# A lower bound on the energy of every unrestricted Hartree–Fock determinant with a given spin projection: 4 electrons in 5 orbitals of Be₂ at 2.35 Å

Be₂, with its nuclei 2.35 Å apart along z. We keep 4 electrons in 5 delocalized ROHF/cc-pVTZ orbitals of the triplet, named by their main parts, and freeze the other 4. Filled in the mean field: 1 = σ(Be1–Be2). Half filled: 2 = sp(Be2) − sp(Be1), 3 = sp(Be2) + sp(Be1). Empty: 4 = p(Be2), 5 = σ*(Be1–Be2).

H = Σ h_pq E_pq + ½ Σ (pq|rs) (E_pq E_rs − δ_qr E_ps), where E_pq = a†_p↑ a_q↑ + a†_p↓ a_q↓. It is defined by these rounded integrals, in millihartree, with h_pq = h_qp and (pq|rs) = (qp|rs) = (rs|pq). Any others are zero.
h11 = −1246, h22 = −941, h33 = −892, h44 = −911, h55 = −821, h13 = 52, h25 = 91
(11|11) = 388, (11|22) = 247, (11|33) = 256, (11|44) = 296, (11|55) = 371, (22|22) = 270, (22|33) = 268, (22|44) = 250, (22|55) = 264, (33|33) = 272, (33|44) = 246, (33|55) = 271, (44|44) = 372, (44|55) = 298, (55|55) = 378
(12|12) = 25, (13|13) = 24, (14|14) = 35, (15|15) = 67, (23|23) = 119, (24|24) = 30, (25|25) = 19, (34|34) = 15, (35|35) = 31, (45|45) = 22
(11|13) = −55, (11|25) = −39, (22|13) = 5, (22|25) = 6, (33|13) = −2, (33|25) = 9, (44|12) = 45, (44|13) = −16, (44|15) = −56, (44|23) = 79, (44|25) = −21, (44|35) = 37, (55|13) = −44, (55|25) = −31
(12|15) = −30, (12|23) = 47, (12|35) = 22, (13|25) = 13, (14|24) = 26, (14|34) = 9, (14|45) = −25, (15|23) = −33, (15|35) = −28, (23|35) = 52, (24|34) = 18, (24|45) = −16, (34|45) = −3

Proved bounds are rounded outwards, and the gaps between them come from the printed numbers. Means, estimates and other approximate numbers below are rounded one at a time, so a list of them can miss its exact total in the last digit, and one that shows as zero may just be small.

Let E be the lowest energy of any single determinant with three up and one down electron, whose orbitals are real combinations of these and may differ between the spins. A self-consistent field calculation finds only a stationary point. The aim is to prove how far below it the global minimum can be.

## The energy as a quadratic polynomial

A determinant is described by a density matrix γ for each spin, which is symmetric, has γ² = γ, and has the number of electrons as its trace. The mean-field determinant |2↑↑00⟩ has the energy −2831. If δ↑ and δ↓ are the changes in γ from it, and δ is their sum, the energy changes by exactly
Σ_σ tr F_σ δ_σ + ½ Σ (pq|rs) δ_pq δ_rs − ½ Σ_σ Σ (pr|qs) δ_σpq δ_σrs.
Its Fock matrix F_σpq = h_pq + Σ (pq|rs)(γ↑ + γ↓)_rs − Σ (pr|qs) γ_σrs is
for spin up: F11 = −404, F22 = −323, F33 = −255, F44 = 97, F55 = 339, F13 = −45
for spin down: F11 = −355, F22 = 66, F33 = 136, F44 = 142, F55 = 389, F25 = 58
The exchange term makes this polynomial non-convex. But we may add Σ_σ tr Λ_σ (γ_σ² − γ_σ) for any symmetric matrices Λ, as that is zero for every determinant. It adds tr Λ δ² to the quadratic part. If that makes it positive definite, completing the square gives a lower bound. We settle for the first such bound that comes within 2 millihartree of our upper bound, if one does.

## The natural multipliers

To cancel the linear terms among the filled orbitals and among the empty ones, take Λ = γ (μ − F) γ + (1 − γ)(F − μ)(1 − γ), where μ is free because the trace of δ_σ is zero. That leaves only the elements of F between filled and empty orbitals, which vanish at a stationary point. Choose μ to make the quadratic part as positive as possible:
for spin up, μ = −83: Λ11 = 321, Λ22 = 240, Λ33 = 172, Λ44 = 180, Λ55 = 422, Λ13 = 45
for spin down, μ = −180: Λ11 = 175, Λ22 = 246, Λ33 = 316, Λ44 = 322, Λ55 = 569, Λ25 = 58

Two kinds of change are most likely to make the quadratic part negative, because they move the two spins oppositely and so cost no Coulomb energy. Let Δ = F_aa − F_ii, averaged over the spins that move. Rotating a filled orbital i towards an empty one a, with δ↑_ia = −δ↓_ia = x, gives 2x² (Δ − (ii|aa) − (ia|ia)). Moving occupation, with δ↑_aa = −δ↑_ii = −δ↓_aa = δ↓_ii = x, gives 2x² (Δ − ½ (ii|ii) − ½ (aa|aa) + (ia|ia)). When only one spin can move, either kind gives x² (Δ − (ii|aa) + (ia|ia)).

| i → a | Δ | bracket for rotating | bracket for moving occupation |
| --- | --- | --- | --- |
| 1 → 2, down only | 421 | 199 | 199 |
| 1 → 3, down only | 491 | 259 | 259 |
| 1 → 4 | 499 | 168 | 154 |
| 1 → 5 | 743.5 | 305.5 | 427.5 |
| 2 → 4, up only | 420 | 200 | 200 |
| 2 → 5, up only | 662 | 417 | 417 |
| 3 → 4, up only | 352 | 121 | 121 |
| 3 → 5, up only | 594 | 354 | 354 |

An exact Cholesky factorization shows that the quadratic part is positive definite on traceless δ↑ and δ↓. Its lowest eigenvalue, for tr δ↑² + tr δ↓² = 1, is about 11. There is no linear term, so E ≥ −2831.0.

## Result

So it is proved that E = −2831 exactly: the mean-field determinant is the global minimum.

# The same method for 4 electrons in 4 orbitals of ClO⁺ at 1.45 Å

ClO⁺, with its nuclei 1.45 Å apart along z. We keep 4 electrons in 4 localized ROHF/cc-pVDZ orbitals of the triplet, and freeze the other 20. Filled in the mean field: 1 = σ(Cl–O). Half filled: 2 = πx*(Cl–O), 3 = πy*(Cl–O). Empty: 4 = σ*(Cl–O).

H = Σ h_pq E_pq + ½ Σ (pq|rs) (E_pq E_rs − δ_qr E_ps), where E_pq = a†_p↑ a_q↑ + a†_p↓ a_q↓. It is defined by these rounded integrals, in units of 5 millihartree, with h_pq = h_qp and (pq|rs) = (qp|rs) = (rs|pq). Any others are zero.
h11 = −716, h22 = −518, h33 = −518, h44 = −430, h14 = 63
(11|11) = 171, (11|22) = 118, (11|33) = 118, (11|44) = 128, (22|22) = 120, (22|33) = 110, (22|44) = 102, (33|33) = 120, (33|44) = 102, (44|44) = 112
(12|12) = 6, (13|13) = 6, (14|14) = 31, (23|23) = 5, (24|24) = 5, (34|34) = 5
(11|14) = −23, (22|14) = −22, (33|14) = −22, (44|14) = −10
(12|24) = −4, (13|34) = −4

Let E be the lowest energy of any single determinant with three up and one down electron, whose orbitals are real combinations of these and may differ between the spins.

## The energy as a quadratic polynomial

The mean-field determinant |2↑↑0⟩ has the energy −1732.
Its Fock matrix F_σpq = h_pq + Σ (pq|rs)(γ↑ + γ↓)_rs − Σ (pr|qs) γ_σrs is
for spin up: F11 = −321, F22 = −183, F33 = −183, F44 = −11, F14 = 4
for spin down: F11 = −309, F22 = −58, F33 = −58, F44 = −1, F14 = −4

## The natural multipliers

Choose μ to make the quadratic part as positive as possible:
for spin up, μ = −96: Λ11 = 225, Λ22 = 87, Λ33 = 87, Λ44 = 85
for spin down, μ = −179: Λ11 = 130, Λ22 = 121, Λ33 = 121, Λ44 = 178

| i → a | Δ | bracket for rotating | bracket for moving occupation |
| --- | --- | --- | --- |
| 1 → 2, down only | 251 | 139 | 139 |
| 1 → 3, down only | 251 | 139 | 139 |
| 1 → 4 | 309 | 150 | 198.5 |
| 2 → 4, up only | 172 | 75 | 75 |
| 3 → 4, up only | 172 | 75 | 75 |

An exact Cholesky factorization shows that the quadratic part is positive definite on traceless δ↑ and δ↓. Its lowest eigenvalue, for tr δ↑² + tr δ↓² = 1, is about 34. Completing the square on the linear terms that remain puts the polynomial's minimum at most 0.22 below −1732, so E ≥ −1732.22.

## A lower determinant

Going downhill numerically from 40 random starts, and keeping the lowest result, leads to these orbitals, as unnormalized combinations of orbitals 1 to 4:
for spin up: (1, 0, 0, −0.03), (0, 1, 0, 0) and (0, 0, 1, 0)
for spin down: (1, 0, 0, 0.03)
Its occupations are about (2.00, 1.00, 1.00, 0.00), and its mean of S² is about 2.00. Evaluating its energy exactly gives E ≤ −1732.20, which is about 0.20 below the mean field.

## What correlation adds

Let E′ be the lowest energy of any state of 4 electrons.

H is small enough to diagonalize numerically, so we use the ground state and its energy to choose a short trial state, allowing up to six configurations and 20 determinants in all. For an upper bound, mix these configurations, where |2↑↑0⟩ means a†_1↑ a†_1↓ a†_2↑ a†_3↑ acting on the vacuum, and so on:
φ1 = |2↑↑0⟩
φ2 = |0↑↑2⟩
φ3 = |↑↑↑↓⟩ − |↑↑↓↑⟩ − |↑↓↑↑⟩ + |↓↑↑↑⟩
The determinant |2↑↑0⟩ has the energy −2·716 − 518 − 518 + 171 + 2·118 + 2·118 + 110 − 6 − 6 − 5 = −1732. By the Slater–Condon rules, the lower triangle of ⟨φi|H + 1732|φj⟩ is
φ1: 0
φ2: 31, 451
φ3: −16, 16, 768
Take ψ′ = 50 φ1 − 3 φ2 + φ3. Then ⟨ψ′|H + 1732|ψ′⟩ = −6169 and ⟨ψ′|ψ′⟩ = 2513, so E′ ≤ −1732 − 6169/2513 ≤ −1734.45.

So no such determinant comes within 2.23 of the true energy.

## Result

So −1732.22 ≤ E ≤ −1732.20 is proved for this Hamiltonian. No such determinant is more than 0.02 below the one that was found.

# The same method for one Cl–O σ bond and two unpaired electrons of ClO⁺ at 1.70 Å

ClO⁺, with its nuclei 1.70 Å apart along z. We keep 4 electrons in 4 localized ROHF/cc-pVDZ orbitals of the triplet, and freeze the other 20. Filled in the mean field: 1 = σ(Cl–O). Half filled: 2 = px(O), 3 = py(O). Empty: 4 = σ*(Cl–O).

H = Σ h_pq E_pq + ½ Σ (pq|rs) (E_pq E_rs − δ_qr E_ps), where E_pq = a†_p↑ a_q↑ + a†_p↓ a_q↓. It is defined by these rounded integrals, in units of 5 millihartree, with h_pq = h_qp and (pq|rs) = (qp|rs) = (rs|pq). Any others are zero.
h11 = −663, h22 = −601, h33 = −601, h44 = −422, h14 = 94
(11|11) = 153, (11|22) = 128, (11|33) = 128, (11|44) = 111, (22|22) = 157, (22|33) = 142, (22|44) = 94, (33|33) = 157, (33|44) = 94, (44|44) = 103
(12|12) = 8, (13|13) = 8, (14|14) = 31, (23|23) = 8, (24|24) = 4, (34|34) = 4
(11|14) = −27, (22|14) = −36, (33|14) = −36, (44|14) = −3
(12|24) = −5, (13|34) = −5

Let E be the lowest energy of any single determinant with three up and one down electron, whose orbitals are real combinations of these and may differ between the spins.

## The energy as a quadratic polynomial

The mean-field determinant |2↑↑0⟩ has the energy −1745.
Its Fock matrix F_σpq = h_pq + Σ (pq|rs)(γ↑ + γ↓)_rs − Σ (pr|qs) γ_σrs is
for spin up: F11 = −270, F22 = −219, F33 = −219, F44 = −51, F14 = 5
for spin down: F11 = −254, F22 = −54, F33 = −54, F44 = −43, F14 = −5

## The natural multipliers

Choose μ to make the quadratic part as positive as possible:
for spin up, μ = −115: Λ11 = 155, Λ22 = 104, Λ33 = 104, Λ44 = 64
for spin down, μ = −156: Λ11 = 98, Λ22 = 102, Λ33 = 102, Λ44 = 113

| i → a | Δ | bracket for rotating | bracket for moving occupation |
| --- | --- | --- | --- |
| 1 → 2, down only | 200 | 80 | 80 |
| 1 → 3, down only | 200 | 80 | 80 |
| 1 → 4 | 215 | 73 | 118 |
| 2 → 4, up only | 168 | 78 | 78 |
| 3 → 4, up only | 168 | 78 | 78 |

An exact Cholesky factorization shows that the quadratic part is positive definite on traceless δ↑ and δ↓. Its lowest eigenvalue, for tr δ↑² + tr δ↓² = 1, is about 21. Completing the square on the linear terms that remain puts the polynomial's minimum at most 0.78 below −1745, so E ≥ −1745.78.

## A lower determinant

Going downhill numerically from 40 random starts, and keeping the lowest result, leads to these orbitals, as unnormalized combinations of orbitals 1 to 4:
for spin up: (1, 0, 0, −0.07), (0, 1, 0, 0) and (0, 0, 1, 0)
for spin down: (1, 0, 0, 0.07)
Its occupations are about (1.99, 1.00, 1.00, 0.01), and its mean of S² is about 2.02. Evaluating its energy exactly gives E ≤ −1745.67, which is about 0.67 below the mean field.

## What correlation adds

Let E′ be the lowest energy of any state of 4 electrons.

H is small enough to diagonalize numerically, so we use the ground state and its energy to choose a short trial state, allowing up to six configurations and 20 determinants in all. For an upper bound, mix these configurations, where |2↑↑0⟩ means a†_1↑ a†_1↓ a†_2↑ a†_3↑ acting on the vacuum, and so on:
φ1 = |2↑↑0⟩
φ2 = |0↑↑2⟩
φ3 = |↑↑↑↓⟩ − |↑↑↓↑⟩ − |↑↓↑↑⟩ + |↓↑↑↑⟩
The determinant |2↑↑0⟩ has the energy −2·663 − 601 − 601 + 153 + 2·128 + 2·128 + 142 − 8 − 8 − 8 = −1745. By the Slater–Condon rules, the lower triangle of ⟨φi|H + 1745|φj⟩ is
φ1: 0
φ2: 31, 304
φ3: −20, 20, 464
Take ψ′ = 20 φ1 − 2 φ2 + φ3. Then ⟨ψ′|H + 1745|ψ′⟩ = −1680 and ⟨ψ′|ψ′⟩ = 408, so E′ ≤ −1745 − 1680/408 ≤ −1749.11.

So no such determinant comes within 3.33 of the true energy.

## Result

So −1745.78 ≤ E ≤ −1745.67 is proved for this Hamiltonian. No such determinant is more than 0.11 below the one that was found.

# The same method for 4 electrons in 4 orbitals of ClO⁺ at 3.50 Å

ClO⁺, with its nuclei 3.50 Å apart along z. We keep 4 electrons in 4 localized ROHF/cc-pVDZ orbitals of the triplet, and freeze the other 20. Filled in the mean field: 1 = pz(O). Half filled: 2 = px(O), 3 = py(O). Empty: 4 = pz(Cl).

H = Σ h_pq E_pq + ½ Σ (pq|rs) (E_pq E_rs − δ_qr E_ps), where E_pq = a†_p↑ a_q↑ + a†_p↓ a_q↓. It is defined by these rounded integrals, in units of 5 millihartree, with h_pq = h_qp and (pq|rs) = (qp|rs) = (rs|pq). Any others are zero.
h11 = −580, h22 = −596, h33 = −596, h44 = −232, h14 = −48
(11|11) = 154, (11|22) = 144, (11|33) = 144, (11|44) = 36, (22|22) = 167, (22|33) = 150, (22|44) = 33, (33|33) = 167, (33|44) = 33, (44|44) = 104
(12|12) = 8, (13|13) = 8, (14|14) = 4, (23|23) = 8
(11|14) = 17, (22|14) = 16, (33|14) = 16, (44|14) = −9
(12|24) = 1, (13|34) = 1

Let E be the lowest energy of any single determinant with three up and one down electron, whose orbitals are real combinations of these and may differ between the spins.

## The energy as a quadratic polynomial

The mean-field determinant |2↑↑0⟩ has the energy −1496.
Its Fock matrix F_σpq = h_pq + Σ (pq|rs)(γ↑ + γ↓)_rs − Σ (pr|qs) γ_σrs is
for spin up: F11 = −154, F22 = −174, F33 = −174, F44 = −98, F14 = −1
for spin down: F11 = −138, F22 = 1, F33 = 1, F44 = −98, F14 = 1

## The natural multipliers

Choose μ to make the quadratic part as positive as possible:
for spin up, μ = −121: Λ11 = 33, Λ22 = 53, Λ33 = 53, Λ44 = 23
for spin down, μ = −105: Λ11 = 33, Λ22 = 106, Λ33 = 106, Λ44 = 7

| i → a | Δ | bracket for rotating | bracket for moving occupation |
| --- | --- | --- | --- |
| 1 → 2, down only | 139 | 3 | 3 |
| 1 → 3, down only | 139 | 3 | 3 |
| 1 → 4 | 48 | 8 | −77 |
| 2 → 4, up only | 76 | 43 | 43 |
| 3 → 4, up only | 76 | 43 | 43 |

Here the quadratic part isn't positive. Its lowest eigenvalue, for tr δ↑² + tr δ↓² = 1, is about −42. For example, with the nonzero elements
δ↑11 = −1, δ↑22 = −1, δ↑33 = −1, δ↑44 = 3, δ↓11 = 1, δ↓22 = 1, δ↓33 = 1, δ↓44 = −3
it is −794. Either there is a lower determinant, or these multipliers are too weak to show that there isn't.

## A lower determinant

Going downhill numerically from 40 random starts, and keeping the lowest result, leads to these orbitals, as unnormalized combinations of orbitals 1 to 4:
for spin up: (1, 0, 0, 0.1), (0, 1, 0, 0) and (0, 0, 1, 0)
for spin down: (1, 0, 0, −0.3)
Its occupations are about (1.91, 1.00, 1.00, 0.09), and its mean of S² is about 2.15. Evaluating its energy exactly gives E ≤ −1496.41, which is about 0.41 below the mean field.

Its Fock matrix, which the working uses unrounded, has these elements, apart from any that round to zero:
for spin up: F11 = −172.8, F22 = −190, F33 = −190, F44 = −87.7, F14 = −8.5
for spin down: F11 = −133.2, F22 = −13.7, F33 = −13.7, F44 = −101.8, F14 = 10.3

With the same rule for Λ about this determinant, the best choice is μ = −134 for spin up and μ = −89 for spin down.

The quadratic part's lowest eigenvalue is then about −37, which isn't enough.

## Using the limits on the occupations

So far nothing says directly that each occupation lies between 0 and 1. The term (pp|pp) δ↑_pp δ↓_pp can then be negative even for a filled or an empty orbital, by taking one spin's occupation outside that range. But γ↑_pp γ↓_pp and (1 − γ↑_pp)(1 − γ↓_pp) are nonnegative, so we may subtract multiples of them, which cancels part of that term. Tuning for the most positive quadratic part, with a penalty on large multiples, and then rounding, subtract
27(1 − γ↑11)(1 − γ↓11) + 70 γ↑44 γ↓44

With the same rule for Λ about this determinant, the best choice is μ = −132 for spin up and μ = −91 for spin down.

The quadratic part's lowest eigenvalue is then about −25, which isn't enough.

## Tuning all the multipliers

Large enough multipliers always make the quadratic part positive, but they leave a linear term, and completing the square then costs something. Tuning all the multipliers numerically for the best bound, with a safety margin so that the quadratic part stays positive when they are rounded, gives
for spin up: Λ11 = 91, Λ22 = 89.5, Λ33 = 89.5, Λ44 = −6.5, Λ14 = −0.3
for spin down: Λ11 = 82, Λ22 = 75.6, Λ33 = 75.6, Λ44 = −25.2, Λ14 = 3.5
and, in place of any earlier ones, the nonnegative products to subtract are 164.6 γ↑44 γ↓44.

An exact Cholesky factorization shows that the quadratic part is positive definite on traceless δ↑ and δ↓. Its lowest eigenvalue, for tr δ↑² + tr δ↓² = 1, is about 0.18. Completing the square on the linear terms that remain puts the polynomial's minimum at most 7.22 below −1496.41, so E ≥ −1503.63.

That leaves room for a lower determinant, so we try 260 more random starts, but they do no better than the first 40.

## Result

So −1503.63 ≤ E ≤ −1496.41 is proved for this Hamiltonian. No such determinant is more than 7.22 below the one that was found.